The equation of state of the attractive Hubbard model on the zigzag ladder

Spin-½ electrons move on an infinite one-dimensional lattice. The bonds are of two types:
  α (first neighbours): j–(j+1), with t = 1
  β (second neighbours): j–(j+2), with t = 0.3
Each site has four bonds.

  H = −Σ_bonds t T_ij + Σ_sites U d_i,

with T_ij = Σ_σ (c†_iσ c_jσ + h.c.), n_i = n_i↑ + n_i↓ and d_i = n_i↑ n_i↓. Here U = −6. Let e(n) be the ground-state energy per site at n electrons per site. What do bounds on it prove about the chemical potential, the charge gap at n = 1 and phase separation?

Bounds are rounded outwards (lower ones down, upper ones up), the lines' intercepts down and trial values Φ up. Percentages come from the printed numbers.

Lower bounds come from Anderson's argument. In a symmetry-averaged state equivalent terms have equal means, so one cell of H − μ Σ n_i has the same mean as any cluster operator h with the same total coefficient for each type of term. That mean is at least the lowest level of h over all particle numbers. The coefficients are optimized on the sites 0 1 2 3, and then on 0 1 2 3 4 5 6 7, there with T_ij and S_i·S_j allowed on further pairs (S_i the spin at i), in 9 s a point. Upper bounds are from matrix-product states of bond dimension up to 56. The gap between the two is given relative to the energy that the upper bound gains over uncorrelated sites, filled at random so as to minimize just the on-site terms.

At n = 1, with sites numbered from 1 as listed, the coefficients on four sites, at μ = −2.56, round to
  h = −0.51(T_12 + T_34)/2 − 0.49 T_23 − 0.3(T_13 + T_24)/2 − 0.41(d_1 + d_4)/2 − 5.59(d_2 + d_3)/2 + 0.1(n_1 + n_4)/2 + 2.46(n_2 + n_3)/2.
With 0, 1, 2, … electrons the lowest levels are about 0.00, −0.14, −0.86, −0.83, −0.960, −0.84, −0.956, −0.81, −0.88. The proved minimum gives e ≥ −0.9603 − 2.56 = −3.5203. A separate certificate, not shown, has less rounded coefficients, and its own minimum over all particle numbers gives −3.5202.

The table's other lower bounds, including all those on 8 sites, come from separate certificates that are not shown. Unless stated otherwise, what follows uses the better lower bound in each row. Each certificate holds at every density, as a line of slope μ below e(n).
n | lower bound, 4 sites | lower bound, 8 sites | upper bound | uncorrelated sites | gap | the better bound's line
1/3 | −1.3339 | −1.2684 | −1.2597 | −1.0000 | 3.4% | −0.0298 − 3.716n
1/2 | −2.0008 | −1.8788 | −1.8614 | −1.5000 | 4.8% | −0.1063 − 3.545n
2/3 | −2.5463 | −2.4420 | −2.4264 | −2.0000 | 3.7% | −0.2547 − 3.281n
1 | −3.5202 | −3.4431 | −3.4320 | −3.0000 | 2.6% | −0.6531 − 2.79n
4/3 | −4.3705 | −4.3305 | −4.3257 | −4.0000 | 1.5% | −0.8932 − 2.578n
3/2 | −4.7943 | −4.7567 | −4.7530 | −4.5000 | 1.5% | −0.9692 − 2.525n
5/3 | −5.1964 | −5.1749 | −5.1728 | −5.0000 | 1.2% | −1.0116 − 2.498n
Exactly, e(0) = 0 and e(2) = −6.

Since e is convex, its slopes on either side of n lie between those of any chords to a lower and a higher density. The best chords give:
  n = 1/3: μ ≥ (−1.2684 − 0)/(1/3) ≥ −3.81 and μ ≤ (−1.8614 + 1.2684)/(1/6) ≤ −3.55
  n = 1/2: μ ≥ (−1.8788 + 1.2597)/(1/6) ≥ −3.72 and μ ≤ (−2.4264 + 1.8788)/(1/6) ≤ −3.28
  n = 2/3: μ ≥ (−2.4420 + 1.8614)/(1/6) ≥ −3.49 and μ ≤ (−3.4320 + 2.4420)/(1/3) ≤ −2.97
  n = 1: μ ≥ (−3.4431 + 2.4264)/(1/3) ≥ −3.06 and μ ≤ (−4.3257 + 3.4431)/(1/3) ≤ −2.64
  n = 4/3: μ ≥ (−4.3305 + 3.4320)/(1/3) ≥ −2.70 and μ ≤ (−4.7530 + 4.3305)/(1/6) ≤ −2.53
  n = 3/2: μ ≥ (−4.7567 + 4.3257)/(1/6) ≥ −2.59 and μ ≤ (−5.1728 + 4.7567)/(1/6) ≤ −2.49
  n = 5/3: μ ≥ (−5.1749 + 4.7530)/(1/6) ≥ −2.54 and μ ≤ (−6 + 5.1749)/(1/3) ≤ −2.47
The charge gap at n = 1, the jump of the slope, is at most −2.64 + 3.06 = 0.42. Chords cannot show that it is positive.

If two densities coexist, e is linear between them. That rules out these pairs, and any that enclose them:
  0 and 1/2: mixed with weights 1/3 and 2/3, they have energy at least −1.2526, but e(1/3) ≤ −1.2597;
  1/3 and 2/3: mixed with weights 1/2 and 1/2, they have energy at least −1.8552, but e(1/2) ≤ −1.8614;
  1/2 and 1: mixed with weights 2/3 and 1/3, they have energy at least −2.4003, but e(2/3) ≤ −2.4264;
  2/3 and 4/3: mixed with weights 1/2 and 1/2, they have energy at least −3.3863, but e(1) ≤ −3.4320;
  1 and 3/2: mixed with weights 1/3 and 2/3, they have energy at least −4.3189, but e(4/3) ≤ −4.3257;
  4/3 and 5/3: mixed with weights 1/2 and 1/2, they have energy at least −4.7527, but e(3/2) ≤ −4.7530;
  3/2 and 2: mixed with weights 2/3 and 1/3, they have energy at least −5.1712, but e(5/3) ≤ −5.1728.

At a given μ the density minimizes e − μn. A line a + sn and a trial value Φ of e − μn then require a + (s − μ)n ≤ Φ.
  At μ = −3.5 the state with n = 1/2 reaches −0.1114, so n ≥ (−0.1114 + 0.0298)/(−3.716 + 3.5) ≥ 0.37 and n ≤ (−0.1114 + 0.2547)/(−3.281 + 3.5) ≤ 0.66.
  At μ = −3.2 the state with n = 2/3 reaches −0.2930, so n ≥ (−0.2930 + 0.1063)/(−3.545 + 3.2) ≥ 0.54 and n ≤ (−0.2930 + 0.6531)/(−2.79 + 3.2) ≤ 0.88.
  At μ = −3 the state with n = 1 reaches −0.4320, so n ≥ (−0.4320 + 0.2547)/(−3.281 + 3) ≥ 0.63 and n ≤ (−0.4320 + 0.6531)/(−2.79 + 3) ≤ 1.06.
  At μ = −2.7 the state with n = 1 reaches −0.7320, so n ≥ (−0.7320 + 0.6531)/(−2.79 + 2.7) ≥ 0.87 and n ≤ (−0.7320 + 0.8932)/(−2.578 + 2.7) ≤ 1.33.